Density-matrix bounds for difluorovinylidene (C₂F₂) along its umbrella motion at C1, (4e, 4o)

The model geometry is planar C2v, with these bond lengths in Å: C1–F1, C1–F2 1.30; C1–C2 1.35. Angle: F1–C1–F2 114°. The three bonds of C1 make equal angles θ with a plane through it, and are tilted rigidly, at fixed azimuths, to θ = 0°, 10°, 15°, 20°, 25°, 30° and 40°. At each point H is the Coulomb Hamiltonian of 4 electrons in the 4 natural orbitals of a ¹A′ CASSCF/def2-SVP solution, with 13 inner orbitals (8 a′, 5 a″) kept full. This finite model is defined by its integrals in double precision, and its lower bounds say nothing about the continuum.

Orbitals at 10° (Cs labels; main atomic weights):
1 (a′): on C2; C2 2s 62%, C2 2p 34%
2 (a′): π(C1–C2); C2 2p 48%, C1 2p 40%
3 (a′): π*(C1–C2); C2 2p 49%, C1 2p 39%
4 (a″): C2 2p

E(θ) is H's lowest singlet eigenvalue, in millihartree (mEh) from −274.190 hartree. The correlation energy will mean its depth below the restricted Hartree–Fock solution of H that is reached from Φ, the closed-shell determinant of these orbitals with most weight in that state. How do the lower bounds hold up along this path, and do MP2 or coupled cluster fall below them?

Energy bounds are rounded outwards (lower ones down, upper ones up), and MP2, CCSD and CCSD(T) energies towards E. The bounds' gaps, and the percentages that follow, come from the printed numbers, and are rounded up where marked ≤.

⟨H⟩ is linear in the one- and two-electron density matrices (the moments), so its minimum under conditions that every state obeys is a lower bound, here certified in interval arithmetic. The minimizing moments are called the optimum. With annihilators a, occupations n = a†a and their total N, ⟨B†B⟩ ≥ 0 for any linear combination B of monomials aa (D), a†a† (Q) or a†a (G). For aaa (T1) or a†aa (T2), the three-electron terms cancel in ⟨B†B + BB†⟩ ≥ 0. The moments are spin-invariant, and obey the sum rules ⟨X(N − 4)⟩ = ⟨XS_z⟩ = 0 for X = 1 or a†a.

Full CI gives the trial state Ψ (¹A′), which is numerically exact, so the gaps below are the lower bounds' own slack.
θ | natural occupations | weight of Φ | correlation energy | E ≤
0° | 1.92 1.92 0.09 0.08 | 0.92 | 55.5 | −71.093
10° | 1.92 1.89 0.11 0.07 | 0.91 | 62.3 | −62.782
15° | 1.93 1.86 0.14 0.07 | 0.90 | 68.1 | −49.291
20° | 1.93 1.83 0.17 0.07 | 0.88 | 74.4 | −27.025
25° | 1.93 1.79 0.21 0.07 | 0.87 | 80.2 | 6.817
30° | 1.93 1.76 0.24 0.06 | 0.85 | 83.4 | 56.492
40° | 1.97 1.95 0.05 0.03 | 0.96 | 37.9 | 217.065

Lower bounds, with each gap as a share of the correlation energy:
θ | DQ | DQG | DQG+T1 | DQG+T1+T2
0° | −91.2 (36%) | −71.890 (1.4%) | −71.211 (0.21%) | −71.095 (≤ 0.0037%)
10° | −82.78 (32%) | −63.673 (1.4%) | −62.866 (0.13%) | −62.784 (≤ 0.0033%)
15° | −68.83 (29%) | −50.301 (1.5%) | −49.367 (0.11%) | −49.293 (≤ 0.0030%)
20° | −45.34 (25%) | −28.200 (1.6%) | −27.097 (0.097%) | −27.027 (≤ 0.0027%)
25° | −9.64 (21%) | 5.489 (1.7%) | 6.744 (0.091%) | 6.815 (≤ 0.0025%)
30° | 41.45 (18%) | 55.029 (1.8%) | 56.419 (0.088%) | 56.490 (≤ 0.0024%)
40° | 209.15 (21%) | 216.592 (1.2%) | 217.040 (0.066%) | 217.064 (≤ 0.0027%)
mean seconds | 0.01 | 0.02 | 0.02 | 0.05

Next is the DQG optimum, uncertified. An eigenvalue is the least value of a condition's mean square over B with coefficients of norm 1 (– if above −10⁻⁵).
θ | DQG gap | largest difference from Ψ's occupations | T1 eigenvalue | T2 eigenvalue | gap closed by T1
0° | 0.797 | 0.0027 | −0.017 | −0.035 | 85%
10° | 0.891 | 0.0047 | −0.018 | −0.034 | 91%
15° | 1.010 | 0.0051 | −0.020 | −0.036 | 92%
20° | 1.175 | 0.0064 | −0.022 | −0.037 | 94%
25° | 1.328 | 0.0078 | −0.022 | −0.035 | 95%
30° | 1.463 | 0.0091 | −0.020 | −0.031 | 95%
40° | 0.473 | 0.0015 | −0.0024 | −0.0085 | 95%

At 10°, Ψ has the leading weights |2200⟩ 0.910, |2020⟩ 0.049, |0202⟩ 0.031 (digits are occupations of that point's natural orbitals, in order). The DQG optimum violates T1, for example on orbitals 2 [π(C1–C2)], 3 [π*(C1–C2)] and 4 [C2 2p]. Take B₁ = a₄↑a₃↓a₃↑ and B₂ = a₄↑a₂↓a₂↑ (braces are anticommutators).
rounded mean of | Ψ | DQG
{B₁†, B₁} = n₃↑n₃↓n₄↑ + (1−n₃↑)(1−n₃↓)(1−n₄↑) = 1 − n₃↑ − n₃↓ − n₄↑ + n₃↑n₃↓ + n₃↑n₄↑ + n₃↓n₄↑ | 0.912 | 0.959
{B₂†, B₂} = n₂↑n₂↓n₄↑ + (1−n₂↑)(1−n₂↓)(1−n₄↑) | 0.080 | 0.038
{B₁†, B₂} = [n₄↑ + (1−n₄↑)]a†₃↑a†₃↓a₂↓a₂↑ = a†₃↑a†₃↓a₂↓a₂↑ | −0.220 | −0.222
In the last column the cross term's size exceeds the Cauchy–Schwarz limit √(0.959×0.038) = 0.191. For B = B₁ + 4B₂, ⟨B†B + BB†⟩ = 0.959 + 16×0.038 − 8×0.222 = −0.209, against 0.432 in Ψ. Alone, this 2×2 block gives E ≥ −63.623, closing 5.6% of the gap.

At 30°, where the DQG gap is largest in mEh, Ψ has the leading weights |2200⟩ 0.852, |2020⟩ 0.115, |0202⟩ 0.028. The DQG optimum violates T1, for example on orbitals 2 [mixed], 3 [π*(C1–C2)] and 4 [C2 2p]. Take B₁ = a₄↑a₃↓a₃↑ and B₂ = a₄↑a₂↓a₂↑.
rounded mean of | Ψ | DQG
{B₁†, B₁} = n₃↑n₃↓n₄↑ + (1−n₃↑)(1−n₃↓)(1−n₄↑) = 1 − n₃↑ − n₃↓ − n₄↑ + n₃↑n₃↓ + n₃↑n₄↑ + n₃↓n₄↑ | 0.856 | 0.899
{B₂†, B₂} = n₂↑n₂↓n₄↑ + (1−n₂↑)(1−n₂↓)(1−n₄↑) | 0.142 | 0.099
{B₁†, B₂} = [n₄↑ + (1−n₄↑)]a†₃↑a†₃↓a₂↓a₂↑ = a†₃↑a†₃↓a₂↓a₂↑ | −0.323 | −0.321
In the last column the cross term's size exceeds the Cauchy–Schwarz limit √(0.899×0.099) = 0.298. For B = B₁ + 3B₂, ⟨B†B + BB†⟩ = 0.899 + 9×0.099 − 6×0.321 = −0.136, against 0.196 in Ψ. Alone, this 2×2 block gives E ≥ 55.068, closing 2.7% of the gap.

At 40°, Ψ has the leading weights |2200⟩ 0.958, |2020⟩ 0.026, |0202⟩ 0.015. The DQG optimum violates T1, for example on orbitals 1 [on C1], 2 [on C2], 3 [C2 2p] and 4 [σ*(C1–C2)]. Take B₁ = a₄↑a₃↓a₃↑, B₂ = a₄↑a₂↓a₂↑ and B₃ = a₄↑a₁↓a₁↑.
rounded mean of | Ψ | DQG
{B₁†, B₁} = n₃↑n₃↓n₄↑ + (1−n₃↑)(1−n₃↓)(1−n₄↑) = 1 − n₃↑ − n₃↓ − n₄↑ + n₃↑n₃↓ + n₃↑n₄↑ + n₃↓n₄↑ | 0.9581 | 0.9717
{B₂†, B₂} = n₂↑n₂↓n₄↑ + (1−n₂↑)(1−n₂↓)(1−n₄↑) | 0.0415 | 0.0278
{B₃†, B₃} = n₁↑n₁↓n₄↑ + (1−n₁↑)(1−n₁↓)(1−n₄↑) | 0.0002 | 0.0002
{B₁†, B₂} = [n₄↑ + (1−n₄↑)]a†₃↑a†₃↓a₂↓a₂↑ = a†₃↑a†₃↓a₂↓a₂↑ | −0.1610 | −0.1615
{B₁†, B₃} = [n₄↑ + (1−n₄↑)]a†₃↑a†₃↓a₁↓a₁↑ = a†₃↑a†₃↓a₁↓a₁↑ | −0.0037 | −0.0125
{B₂†, B₃} = [n₄↑ + (1−n₄↑)]a†₂↑a†₂↓a₁↓a₁↑ = a†₂↑a†₂↓a₁↓a₁↑ | 0.0022 | 0.0045
For B = B₁ + 6B₂ − 7B₃, the last column gives ⟨B†B + BB†⟩ = 0.9717 + 36×0.0278 + 49×0.0002 − 12×0.1615 + 14×0.0125 − 84×0.0045 = −0.1587, against 0.3969 in Ψ. Alone, this 3×3 block, the better of two tried, gives E ≥ 216.750, closing 33% of the gap.

MP2, CCSD (iterated from the CISD amplitudes) and CCSD(T) are floating-point values for the same H, on the restricted Hartree–Fock solution that Φ relaxes to. A ? means that the printed bounds do not decide. Unmarked values lie above E.
θ | HOMO–LUMO gap (hartree) | MP2 | CCSD | CCSD(T)
0° | 0.59 | −43.6 | −71.024 | −71.024
10° | 0.60 | −31.8 | −62.709 | −62.709
15° | 0.58 | −15.1 | −49.210 | −49.211
20° | 0.54 | 10.9 | −26.934 | −26.934
25° | 0.51 | 48.4 | 6.918 | 6.919
30° | 0.48 | 100.3 | 56.598 | 56.602
40° | 0.60 | 234.6 | 217.067 | 217.064 ?
None of the values shown falls below a lower bound.

One point's lower bound and another's upper bound enclose E(40°) − E(0°), which the trial energies put at 288.158.
conditions | at least | at most | width over that
DQG | 216.592 − (−71.093) = 287.685 | 217.065 − (−71.890) = 288.955 | 0.44%
DQG+T1 | 217.040 − (−71.093) = 288.133 | 217.065 − (−71.211) = 288.276 | 0.050%
DQG+T1+T2 | 217.064 − (−71.093) = 288.157 | 217.065 − (−71.095) = 288.16 | 0.0010%
DQG proves that 0° is the lowest of these points in this orbital space, whereas DQ cannot rule out 10°.